Testing a trial state with one node for a hindered plane rotor

A plane rotor has H = −d²/dθ² + V with V = (1/2) cos 2θ + (1/2) cos 4θ, on 2π-periodic functions and in units of its rotational constant. E₀ < E₁ < … are its levels among states even in θ. With c = cos θ ∈ [−1, 1], V = 4c⁴ − 3c². The state ψ = 1/2 + c has as many nodes as the eigenfunction of E₁, and mean energy C. Prove or refute the claim E₁ ≤ C.

Bounds are rounded outwards (lower ones down, upper ones up), and C is rounded towards E₁. Gaps and percentages come from the rounded numbers as printed.

The variational principle covers the trial state only if it is orthogonal to the exact lowest state. Here ψ′ = −sin θ. Averaging over the normalized measure, ⟨cⁿ⁺²⟩/⟨cⁿ⟩ = (n + 1)/(n + 2) and odd moments vanish, so ⟨c²⟩ = 1/2, ⟨c⁴⟩ = 3/8 and ⟨c⁶⟩ = 5/16. Then
  norm = ⟨c² + c + 1/4⟩ = 1/2 + 1/4 = 3/4
  kinetic = ⟨−c² + 1⟩ = −1/2 + 1 = 1/2
  potential = ⟨4c⁶ + 4c⁵ − 2c⁴ − 3c³ − 3c²/4⟩ = 5/4 − 3/4 − 3/8 = 1/8
so C = (1/2 + 1/8)/(3/4) = 5/6 < 0.834.

Let ξ = P exp(−∫W dθ) have one node in 0 < θ < π. States that vanish at ξ's node form a subspace of codimension one, on which Barta's argument works on each side, so E₁ ≥ inf U with U = Hξ/ξ = V + W′ − W² + (2WP′ − P″)/P. W is chosen to cancel the pole, and primes mean d/dθ. Take P = c and W = −(c/2) sin θ. Then
  2WP′ − P″ = 2c − c³ = (2 − c²)c
  V + W′ − W² = 17c⁴/4 − 17c²/4 + 1/2
  U = 17c⁴/4 − 21c²/4 + 5/2
  U − 7/8 = 17c⁴/4 − 21c²/4 + 13/8 = (17/4)(c² − 21/34)² + 1/272 ≥ 0
so E₁ ≥ 7/8 = 0.875. That exceeds C, so the claim is false.

A second Ritz value is always an upper bound. Take φ = 1 and the orthogonal χ = c. Matrix elements are taken as (g, Hh) = ∫(g′h′ + Vgh). Averaging over the normalized measure, ⟨cⁿ⁺²⟩/⟨cⁿ⟩ = (n + 1)/(n + 2) and odd moments vanish, so ⟨c²⟩ = 1/2, ⟨c⁴⟩ = 3/8 and ⟨c⁶⟩ = 5/16. Then
  (φ, Hφ) = ⟨4c⁴ − 3c²⟩ = 3/2 − 3/2 = 0
  (φ, Hχ) = ⟨4c⁵ − 3c³⟩ = 0
  (χ, Hχ) = ⟨4c⁶ − 3c⁴ − c² + 1⟩ = 5/4 − 9/8 − 1/2 + 1 = 5/8
  ‖χ‖² = ⟨c²⟩ = 1/2
The Ritz values solve E(E − 5/4) = 0, so E₀ ≤ 0 and E₁ ≤ 5/4 = 1.25.

So 0.875 ≤ E₁ ≤ 1.250, a gap of 30% of the spacing E₁ − E₀ (1.25). Numerically (uncertified) E₁ ≈ 1.2156. On the same scale the lower bound misses it by 27%, and the upper by 2.8%.